Blume–Emery–Griffiths model on the rectangular lattice, with J₁, J₂, J₃, J₄, K₁ and D

The infinite rectangular lattice consists of the integer points (x, y), with metric R² = x² + 2y². Each site has a spin S = 0 or ±1, and H = Σ J SᵢSⱼ + Σ K Sᵢ²Sⱼ² + Σ D Sᵢ², counting each pair once, with couplings labelled by symmetry class.

class | R² | example | pairs per site
1 | 1 | (0,0) to (1,0) | 1
2 | 2 | (0,0) to (0,1) | 1
3 | 3 | (0,0) to (1,1) | 2
4 | 4 | (0,0) to (2,0) | 1

Bound the ground-state energy per site, E₀, for (J₁, J₂, J₃, J₄, K₁, D) = (6, 3, 6, 2, 5, 8), (−20, 7, −5, −11, 15, 19), (12, 3, 1, 5, 7, −2), (4, 3, 2, 1, 2, 1), (8, 1, 3, 7, 6, −2), (3, −1, −1, 1, 2, 1) and (−3, 2, 1, −2, 1, 1).

With spatial averages Q = ⟨S²⟩, C = ⟨SᵢSⱼ⟩ and X = ⟨Sᵢ²Sⱼ²⟩, the energy per site is E = J₁C₁ + J₂C₂ + 2J₃C₃ + J₄C₄ + K₁X₁ + DQ. An inequality that holds in every state of a small cluster can be averaged over all the cluster's symmetry images. That makes it a linear constraint on these moments in any configuration, periodic or not. Below, a, b, c, … are the values on a cluster's sites, in order, and brackets give the classes of their pairs. Each step adds a constraint that the last optimum violates, and minimizes E again. The steps were picked from a wider search, with the final certificate known.

For (6, 3, 6, 2, 5, 8), E = 8Q + 6C₁ + 3C₂ + 12C₃ + 2C₄ + 5X₁. Term by term, E ≥ −23 at the moments (Q, C₁, C₂, C₃, C₄, X₁) = (0, −1, −1, −1, −1, 0).
On the pair a (0,0), b (1,1) [in class 3], a² + b² + 2ab ≥ 0 in all 3² states, so L₁ = Q + C₃ ≥ 0. It was −1 at the last optimum; now linear programming gives E ≥ −15 at (1, −1, −1, −1, −1, 0).
On (0,0), (1,0) [in class 1], ab + a²b² ≥ 0 in all 3² states, so L₂ = C₁ + X₁ ≥ 0. It was −1; now E ≥ −10 at (1, −1, −1, −1, −1, 1).
On the triangle a (0,0), b (2,0), c (1,1) [ac, bc in class 3; ab in 4], a² + b² + 2c² + 2ab + 3ac + 3bc ≥ 0 in all 3³ states, so L₃ = 2Q + 3C₃ + C₄ ≥ 0. It was −2; now E ≥ −6 at (1, −1, −1, −1, 1, 1).
On (0,0), (1,0), (0,1) [ab in 1; ac in 2; bc in 3], b² + c² + ab + ac + 2bc ≥ 0 in all 3³ states, so L₄ = 2Q + C₁ + C₂ + 2C₃ ≥ 0. It was −2; now E ≥ −2 at (1, 0, −1, −1/2, −1/2, 0).
On the sites of L₂, −a² − b² + a²b² ≥ −1 in all 3² states, so L₅ = 1 − 2Q + X₁ ≥ 0. It was −1; now E ≥ −1 at (1/2, 0, −1, 0, −1, 0).
The certificate is E + 1 = 3L₂ + 2L₃ + 3L₄ + L₅ + X₁, in which no term is negative. From above, a search of periodic cells suggests S = −1 at (0,0); S = +1 at (1,1); otherwise S = 0, with periods (2,0), (0,2) (4-site cell). Per cell SᵢSⱼ sums to 0 over 4, 0 over 4, −4 over 8 and 2 over 4 pairs, and the moments are (1/2, 0, 0, −1/2, 1/2, 0), so E₀ = −1.
Relative to the ordering energy (a uniformly random configuration’s energy minus this one’s), 68/9 + 1 = 77/9, the gap went 257%, 164%, 105%, 58%, 12%, 0, and dropping one constraint reopens it to 35% (L₂), 35% (L₃), 58% (L₄) or 12% (L₅). The simpler choice of S = −1 where x ≡ 0 mod 2; otherwise S = +1 (2-site cell) has moments (1, −1, 1, −1, 1, 1), so the certificate's nonzero term is X₁ = 1, and it lies 1 above the lower bound.

For (−20, 7, −5, −11, 15, 19), E = 19Q − 20C₁ + 7C₂ − 10C₃ − 11C₄ + 15X₁. With L₁ to L₅, E ≥ −48 at (0, 1, −1, 1, 1, 0).
On the sites of L₂, the integer N = a−b has ⟨N⟩ = 0 and ⟨N²⟩ = 2Q − 2C₁, so N(N−1) ≥ 0 gives L₆ = Q − C₁ ≥ 0. It was −1; now E ≥ −57/2 at (1/2, 1/2, −1, 1, 1, 0).
On the sites of L₂, −ab + a²b² ≥ 0 in all 3² states, so L₇ = −C₁ + X₁ ≥ 0. It was −1/2; now E ≥ −28 at (0, 0, −1, 1, 1, 0).
On (0,0), (2,0) [in class 4], (a−b)(a−b−1) ≥ 0 gives L₈ = Q − C₄ ≥ 0. It was −1; now E ≥ −17 at (0, 0, −1, 1, 0, 0).
On the sites of L₁, (a−b)(a−b−1) ≥ 0 gives L₉ = Q − C₃ ≥ 0. It was −1; now E ≥ −14 at (1, 1, −1, 1, 1, 1).
On the sites of L₄, (a−3b+2c)(a−3b+2c−1) ≥ 0 gives L₁₀ = 7Q − 3C₁ + 2C₂ − 6C₃ ≥ 0. It was −4; now E ≥ −22/3 at (1, 1, −1, 1/3, 1, 1).
On the sites of L₄, (a−2b+c)(a−2b+c−1) ≥ 0 gives L₁₁ = 3Q − 2C₁ + C₂ − 2C₃ ≥ 0. It was −2/3; now E ≥ −11/2 at (1/2, 0, −1, 1/4, 1/2, 0).
On (0,0), (0,1) [in class 2], a² + b² + 2ab ≥ 0 in all 3² states, so L₁₂ = Q + C₂ ≥ 0. It was −1/2; now E ≥ −22/5 at (3/5, 1/5, −3/5, 2/5, 3/5, 1/5).
On the rectangle a (0,0), b (1,0), c (0,1), d (1,1) [ab, cd in 1; ac, bd in 2; ad, bc in 3], N = a−b+c−d has ⟨N⟩ = 0 and ⟨N²⟩ = 4Q − 4C₁ + 4C₂ − 4C₃, so N(N−1) ≥ 0 gives L₁₃ = Q − C₁ + C₂ − C₃ ≥ 0. It was −3/5; now E ≥ −1 at (1/2, 0, 0, 1/2, 1/2, 0).
The certificate is E + 1 = L₅ + 13L₇ + 11L₈ + 3L₉ + 7L₁₃ + X₁. Take S = −1 where x + y ≡ 0 mod 2; otherwise S = 0 (2-site cell). Per cell SᵢSⱼ sums to 0 over 2, 0 over 2, 2 over 4 and 1 over 2 pairs, which matches the optimum, so E₀ = −1.
Relative to the ordering energy, 58/3 + 1 = 61/3, the gap went 231%, 135%, 133%, 79%, 64%, 31%, 22%, 17%, 0, and dropping one constraint reopens it to 4.9% (L₅), 32% (L₇), 49% (L₈), 1.8% (L₉) or 17% (L₁₃). For general couplings the multipliers are (−2J₃ − J₄ − D)/2 on L₅, −J₁ − J₂ on L₇, −J₄ on L₈, −J₂ − 2J₃ on L₉, J₂ on L₁₃ and (2J₁ + 2J₂ + 2J₃ + J₄ + 2K₁ + D)/2 on X₁. Varying D alone, the proof holds for 17 ≤ D ≤ 21. Below 17 the structure is beaten by S = −1 everywhere, with moments (1, 1, 1, 1, 1, 1). Above 21 it is beaten by S = 0 everywhere, with moments (0, 0, 0, 0, 0, 0).

For (12, 3, 1, 5, 7, −2), E = −2Q + 12C₁ + 3C₂ + 2C₃ + 5C₄ + 7X₁. With L₁ to L₁₃, E ≥ −15 at (1, −1, −1, 0, −1, 1).
On (0,0), (1,0), (2,0) [ab, bc in 1; ac in 4], a² + c² + ab + 2ac + bc ≥ 0 in all 3³ states, so L₁₄ = Q + C₁ + C₄ ≥ 0. It was −1; now E ≥ −10 at (1, −1, −1, 0, 0, 1).
On the sites of L₄, a² + c² + ab + 2ac + bc ≥ 0 in all 3³ states, so L₁₅ = 2Q + C₁ + 2C₂ + C₃ ≥ 0. It was −1; now E ≥ −26/3 at (1, −1, −1/3, −1/3, 0, 1).
On the sites of L₁₄, a² + 2b² + c² + 2ab + 2ac + 2bc − a²b² − b²c² ≥ 0 in all 3³ states, so L₁₆ = 2Q + 2C₁ + C₄ − X₁ ≥ 0. It was −1; now E ≥ −19/3 at (2/3, −1/3, −1/3, −1/3, −1/3, 1/3).
On the rectangle a (0,0), b (1,0), c (0,1), d (1,1), add these lines, whose means follow the arrows:
  a² + b² + c² + d² → 4Q
  2(ab + cd) → 4C₁
  2(ac + bd) → 4C₂
  2(ad + bc) → 4C₃
Over 3⁴ states the least sum is 0, so L₁₇ = Q + C₁ + C₂ + C₃ ≥ 0. It was −1/3; now E ≥ −6 at (2/3, −1/3, −2/3, 1/3, −1/3, 1/3).
The certificate is E + 6 = 3L₂ + 6L₅ + L₁₂ + 3L₁₄ + 2L₁₆ + 2L₁₇. Take S = −1 where 2x + 3y ≡ 0, 1 mod 6; S = +1 for 3, 4; otherwise S = 0 (6-site cell). Per cell SᵢSⱼ sums to −2 over 6, −4 over 6, 4 over 12 and −2 over 6 pairs, which matches the optimum, so E₀ = −6.
Relative to the ordering energy, 16/9 + 6 = 70/9, the gap went 116%, 51%, 34%, 4.3%, 0, and dropping one constraint reopens it to 19% (L₂), 51% (L₅), 19% (L₁₄), 26% (L₁₆) or 4.3% (L₁₇). Dropping just L₁₂ costs nothing. As C₁ = −1/3 + (1/3)L₂ + (1/3)L₅ − (2/3)L₁₄ + (2/3)L₁₆, any configuration within ε of E₀ has −1/3 − (2/9)ε ≤ C₁ ≤ −1/3 + (1/3)ε.

For (4, 3, 2, 1, 2, 1), E = Q + 4C₁ + 3C₂ + 4C₃ + C₄ + 2X₁. With L₁ to L₁₇, E ≥ −5/3 at (1/2, 0, −1/3, −1/6, −1/2, 0).
On a (−1,0), b (0,0), c (1,0), d (0,1) [ab, bc in 1; bd in 2; ad, cd in 3; ac in 4], a² + c² + d² + ab + 2ac + 2ad + bc + bd + 2cd ≥ 0 in all 3⁴ states, so L₁₈ = 3Q + 2C₁ + C₂ + 4C₃ + 2C₄ ≥ 0. It was −1/2; now E ≥ −3/2 at (1/2, 0, −1/2, 0, −1/2, 0).
The certificate is E + 3/2 = (5/12)L₂ + (3/2)L₅ + (1/12)L₇ + (1/3)L₁₄ + (8/3)L₁₇ + (1/3)L₁₈. Take S = −1 where x + 2y ≡ 0 mod 4; S = +1 for 2; otherwise S = 0 (4-site cell). Per cell SᵢSⱼ sums to 0 over 4, −2 over 4, 0 over 8 and −2 over 4 pairs, which matches the optimum, so E₀ = −3/2.
Relative to the ordering energy, 14/9 + 3/2 = 55/18, the gap went 5.5%, 0, and dropping one constraint reopens it to 5.5% (L₂), 49% (L₅), 2.3% (L₁₄), 34% (L₁₇) or 5.5% (L₁₈). Dropping just L₇ costs nothing. For general couplings the multipliers are (6J₁ − 11J₂ + 4J₃ − 9J₄ + 6K₁ + 3D)/12 on L₂, (J₂ + J₄ − D)/2 on L₅, (5J₂ + 3J₄ + 6K₁ + 3D − 6J₁ − 4J₃)/12 on L₇, (2J₂ − 4J₃ + 3J₄)/3 on L₁₄, (4J₂ − 2J₃)/3 on L₁₇ and (2J₃ − J₂)/3 on L₁₈. Varying K₁ alone, the proof holds for K₁ ≥ 11/6.

For (8, 1, 3, 7, 6, −2), E = −2Q + 8C₁ + C₂ + 6C₃ + 7C₄ + 6X₁. With L₁ to L₁₈, E ≥ −17/3 at (2/3, −1/3, 2/3, −1/3, −1/3, 1/3).
The certificate is E + 17/3 = L₂ + (2/3)L₃ + (17/3)L₅ + (11/3)L₁₄ + (2/3)L₁₆ + L₁₈. Take S = −1 where x ≡ 0 mod 3; S = +1 for 1; otherwise S = 0 (3-site cell). Per cell SᵢSⱼ sums to −1 over 3, 2 over 3, −2 over 6 and −1 over 3 pairs, which matches the optimum, so E₀ = −17/3.
Relative to the ordering energy, 4/3 + 17/3 = 7, dropping one constraint reopens the gap to 7.1% (L₂), 2.4% (L₃), 71% (L₅), 26% (L₁₄), 4.8% (L₁₆) or 9.5% (L₁₈). The simpler choice of S = −1 where x ≡ 0 mod 2; otherwise S = +1 (2-site cell) has moments (1, −1, 1, −1, 1, 1), so the certificate's nonzero term is L₁₄ = 1, and it lies (11/3)·1 = 11/3 above the lower bound.

For (3, −1, −1, 1, 2, 1), E = Q + 3C₁ − C₂ − 2C₃ + C₄ + 2X₁. With L₁ to L₁₈, E ≥ −7/3 at (2/3, −1/3, 1, 2/3, −1/3, 1/3).
On the sites of L₃, (2c−a−b)(2c−a−b−1) ≥ 0 gives L₁₉ = 3Q − 4C₃ + C₄ ≥ 0. It was −1; now E ≥ −2 at (1, −1, 1, 1, 1, 1).
On the sites of L₄, (a+b−2c)(a+b−2c−1) ≥ 0 gives L₂₀ = 3Q + C₁ − 2C₂ − 2C₃ ≥ 0. It was −2; now E ≥ −5/4 at (2/3, −1/3, 5/12, 5/12, −1/3, 1/3).
On the sites of L₁₃, N = a+b−c−d has ⟨N⟩ = 0 and ⟨N²⟩ = 4Q + 4C₁ − 4C₂ − 4C₃, so N(N−1) ≥ 0 gives L₂₁ = Q + C₁ − C₂ − C₃ ≥ 0. It was −1/2; now E ≥ −3/4 at (1/2, 0, 1/4, 1/4, −1/2, 0).
On the sites of L₁₈, a² + c² + d² + ab + 2ac − 2ad + bc − bd − 2cd ≥ 0 in all 3⁴ states, so L₂₂ = 3Q + 2C₁ − C₂ − 4C₃ + 2C₄ ≥ 0. It was −3/4; now E ≥ −1/2 at (1/2, 0, 1/2, 0, −1/2, 0).
The certificate is E + 1/2 = (17/12)L₂ + (1/2)L₅ + (1/12)L₇ + (1/3)L₁₄ + (2/3)L₂₁ + (1/3)L₂₂. Take S = −1 where x ≡ 0 mod 4; S = +1 for 2; otherwise S = 0 (4-site cell). Per cell SᵢSⱼ sums to 0 over 4, 2 over 4, 0 over 8 and −2 over 4 pairs, which matches the optimum, so E₀ = −1/2.
Relative to the ordering energy, 14/9 + 1/2 = 37/18, the gap went 89%, 73%, 36%, 12%, 0, and dropping one constraint reopens it to 32% (L₂), 24% (L₅), 3.5% (L₁₄), 14% (L₂₁) or 12% (L₂₂). Dropping just L₇ costs nothing. As C₁ = (1/2)L₂ − (1/2)L₇, any configuration within ε of E₀ has −6ε ≤ C₁ ≤ (6/17)ε.

For (−3, 2, 1, −2, 1, 1), E = Q − 3C₁ + 2C₂ + 2C₃ − 2C₄ + X₁. With L₁ to L₂₂, E ≥ −7 at (1, 1, −1, −1, 1, 1).
The certificate is E + 7 = L₁ + L₇ + 2(1 − C₁) + 2(1 + C₂) + (1 + C₃) + 2(1 − C₄). Take S = −1 where y ≡ 0 mod 2; otherwise S = +1 (2-site cell). Per cell SᵢSⱼ sums to 2 over 2, −2 over 2, −4 over 4 and 2 over 2 pairs, which matches the optimum, so E₀ = −7.
For general couplings the multipliers are D on L₁, K₁ on L₇, −J₁ − K₁ on (1 − C₁), J₂ on (1 + C₂), 2J₃ − D on (1 + C₃) and −J₄ on (1 − C₄). Varying D alone, the proof holds for 0 ≤ D ≤ 2.

The searches whose results were kept took 0.3 s.